Boundary terms in a cluster bound for the two-orbital Kanamori model on the square lattice at n = 2

Spin-½ electrons move on an infinite two-dimensional lattice. Each site i also has a second orbital, labelled i′. The bond vectors, in the lattice basis, are (1,0), (0,1). Each site has four bonds.

  H = Σ_bonds [−t T_ij − t′ T_i′j′] + Σ_sites [(U/2) q_i² + (U₂/2) q_i′² + ε′ q_i′ + U′ q_i q_i′ − J_H(2 S_i·S_i′ + (1/2) q_i q_i′ − P_ii′)],

with T_ij = Σ_σ (c†_iσ c_jσ + h.c.), q_i = n_i − 1, S_i the spin at i and P_ij = c†_i↑ c†_i↓ c_j↓ c_j↑ + h.c. Here t = 1, t′ = 1, U = 4, U₂ = 4, ε′ = 2, U′ = 2 and J_H = 1. There are n = 2 electrons per site, and e is the ground-state energy per site.

Take the cluster 00 01 10, with sites numbered 1 to 3 in that order. Sites are named by position, so 10 is the site at (1,0). Which equalities between the means of equivalent operators raise its lower bound on e most, starting from equal weights?

Bounds are rounded outwards (lower ones down, upper ones up). Gaps and percentages come from the printed numbers.

Averaging a ground state over the lattice's symmetries keeps its energy and gives equivalent terms equal means. So if a cluster operator h has the same total coefficient, for each type of term, as one cell of H − μ Σ (q_i + q_i′), then e = ⟨h⟩, which is at least the lowest level λ of h over all sectors of particle number and Sᶻ. Each bound has its own best μ, and a cluster's means refer to a mixture of the lowest states of h with the right density. The cluster has the bonds 12 13. Equal weights give
  h = −(T_12 + T_13 + T_1′2′ + T_1′3′) + (2/3)(q_1² + q_1′² + q_2² + q_2′² + q_3² + q_3′²) + 0.5(q_1 q_1′ + q_2 q_2′ + q_3 q_3′) − (2/3)(S_1·S_1′ + S_2·S_2′ + S_3·S_3′) + (1/3)(P_11′ + P_22′ + P_33′) + (2/3)(q_1′ + q_2′ + q_3′) − μ[(1/3)(q_1 + q_1′ + q_2 + q_2′ + q_3 + q_3′)],
and e ≥ −4.4826 at μ ≈ 0.33. The largest sector has 400 states. Some of the means that should agree are (uncertified)
  q_1² 0.428, q_2² 0.547;
  q_1′² 0.428, q_2′² 0.547;
  q_1 q_1′ −0.051, q_2 q_2′ −0.271;
  P_11′ −0.021, P_22′ −0.088;
  q_1′ −0.063, q_2′ −0.452;
  q_1 0.063, q_2 0.452.

Upper bounds come from trial states. Uncorrelated sites, filled at random so as to minimize just the on-site terms, have energy −0.5. A Hartree–Fock state in a doubled cell (local spins up to 0.39 per orbital, hardly any net spin) gives e ≤ −1.8637. Separate strips holding 4/5 of the bonds, in matrix-product states of bond dimension 50, give e ≤ −1.3447. A gap is the distance from a lower bound to −1.8637, relative to the energy −0.5 + 1.8637 = 1.3637 gained over the uncorrelated sites.

If operators F and G are equivalent in the lattice, a multiple of F − G may be added to h, and the best one forces ⟨F⟩ = ⟨G⟩. Below, operators are averaged over the permutations generated by (2 3). We write X_ij = Σ_σ (c†_iσ c_jσ + h.c.)(n_i,−σ − ½) and S_ij = ½ c†_i σ c_j + h.c. (σ being the Pauli matrices). For the five types of operator whose means disagree most, among simple ones on up to three orbitals, imposing just the most violated relation gives
  q_1′ T_12 − q_2′ T_12, with mean 0.506: e ≥ −4.3999;
  q_2 T_1′2′ − q_1 T_1′2′, with mean 0.506: e ≥ −4.3999;
  q_1′ − q_2′, with mean 0.389: e ≥ −4.3947;
  q_2 − q_1, with mean 0.389: e ≥ −4.3947;
  X_1′2′ − X_2′1′, with mean 0.334: e ≥ −4.3977.
Each step below makes such trials and keeps the best, reoptimizing all coefficients. An arrow is a translation, and ~ another symmetry.
step | F | G | their sites | ⟨F⟩, ⟨G⟩ before | both after | lower bound | its rise as a share of the starting gap
1 | q_1′ | q_2′ | 00 → 01 | −0.063, −0.452 | −0.137 | −4.3947 | 3.4%
2 | q_1′² T_12 | q_2′² T_12 | 00 01 ~ 01 00 | 0.570, 0.491 | 0.555 | −4.3826 | 0.5%
3 | q_1 q_1′ | q_2 q_2′ | 00 → 01 | −0.053, −0.146 | −0.084 | −4.3427 | 1.5%
4 | S_2·S_2′ | S_1·S_1′ | 01 → 00 | 0.081, 0.029 | 0.040 | −4.2987 | 1.7%
5 | q_2 q_1² | q_1 q_2² | 01 00 ~ 00 01 | 0.065, −0.013 | 0.024 | −4.2883 | 0.4%
6 | q_1² | q_2² | 00 → 01 | 0.428, 0.373 | 0.417 | −4.2794 | 0.3%
7 | q_2 T_1′2′ | q_1 T_1′2′ | 01 00 ~ 00 01 | 0.270, 0.215 | 0.237 | −4.2688 | 0.4%
8 | P_11′ | P_22′ | 00 → 01 | −0.022, −0.055 | −0.034 | −4.2632 | 0.2%
9 | S_1·S_1′2′ | S_2·S_1′2′ | 00 01 ~ 01 00 | 0.011, −0.007 | 0.009 | −4.2572 | 0.2%

At step 4 the largest mismatch, 0.086 between q_1² T_1′2′ and q_2² T_1′2′, would have gained 0.0126, against 0.0440 for the one kept. Steps 2, 5, 7 and 9 bring in operators that h did not contain. Rounded to three decimals, the final certificate, at μ = 0.87, adds to h
  0.375(q_1′ − q_2′) + 0.354(q_1′² T_12 − q_2′² T_12) + 1.038(q_1 q_1′ − q_2 q_2′) + 1.321(S_2·S_2′ − S_1·S_1′) − 0.271(q_2 q_1² − q_1 q_2²) + 0.763(q_1² − q_2²) + 0.379(q_2 T_1′2′ − q_1 T_1′2′) + 0.342(P_11′ − P_22′) + 0.671(S_1·S_1′2′ − S_2·S_1′2′).
With 0, 1, 2, … electrons the lowest levels are about 5.24, 1.38, −0.80, −2.64, −3.97, −4.257, −4.257, −4.257, −3.80, −2.54, −0.88, 2.10, 5.76. The proved minimum gives e ≥ −4.2575. A separate certificate, not shown, has less rounded coefficients, and its own minimum over all particle numbers gives −4.2572.

Optimizing the weights of H's terms imposes 7 relations and gives −4.2618. Whole families (on any orbitals, primed or not), with Y_ij = Σ_σ (c†_iσ c_jσ + h.c.)(n_i,−σ − n_j,−σ)² and R_kij = c†_k↑ c†_k↓ (c_i↓ c_j↑ + c_j↓ c_i↑) + h.c., add to that:
family | more relations | lower bound | share of that gap closed
+ X_ij | 6 | −4.2543 | 0.3%
+ q_k S_i·S_j | 6 | −4.2545 | 0.3%
+ S_k·S_ij | 6 | −4.2549 | 0.3%
+ q_i q_j² | 6 | −4.2553 | 0.3%
+ q_k T_ij | 6 | −4.2587 | 0.1%
+ q_k² S_i·S_j | 6 | −4.2597 | 0.1%
+ the families on up to two orbitals together | 21 | −4.2537 | 0.3%
+ the families on up to three orbitals together | 59 | −4.2407 | 0.9%
The single families' largest mismatches at the optimized weights are X_2′1′ −0.136 against X_1′2′ −0.159; q_2′ S_1·S_2 0.043 against q_1′ S_1·S_2 0.035; S_1·S_1′2′ 0.011 against S_2·S_1′2′ −0.007; q_2′ q_1′² −0.028 against q_1′ q_2′² −0.041; q_2 T_1′2′ 0.259 against q_1 T_1′2′ 0.240; q_1² S_1′·S_2′ −0.090 against q_2² S_1′·S_2′ −0.093.
The families q_k² T_ij, R_kij, q_k q_i q_j, q_i² q_j², T_ij, q_i q_j, S_i·S_j, P_ij and Y_ij, with 23 relations in all, gain next to nothing alone and have no row. The last row took 2 s from a warm start, and the nine chosen relations reach 93% of its gain over their starting point.

The gap 2.3770 of the best bound splits among the terms of H by the difference of their uncertified means:
term | coefficient per site | mean in the bound | in the best trial state | part of the gap
q_i² | 2 | 0.425 | 0.202 | −0.446
q_i′² | 2 | 0.425 | 0.202 | −0.446
q_i q_i′ | 1.5 | −0.104 | 0.000 | 0.156
S_i·S_i′ | −2 | 0.037 | 0.149 | −0.224
P_ii′ | 1 | −0.033 | 0.000 | 0.033
q_i′ | 2 | −0.204 | 0.000 | 0.408
T_ij | −2 | 1.317 | 0.593 | 1.448
T_i′j′ | −2 | 1.317 | 0.593 | 1.448

Result: −4.2407 ≤ e ≤ −1.8637, a gap of 174%. The lower bound comes from adding the families on up to three orbitals together, by a separate certificate that is not shown.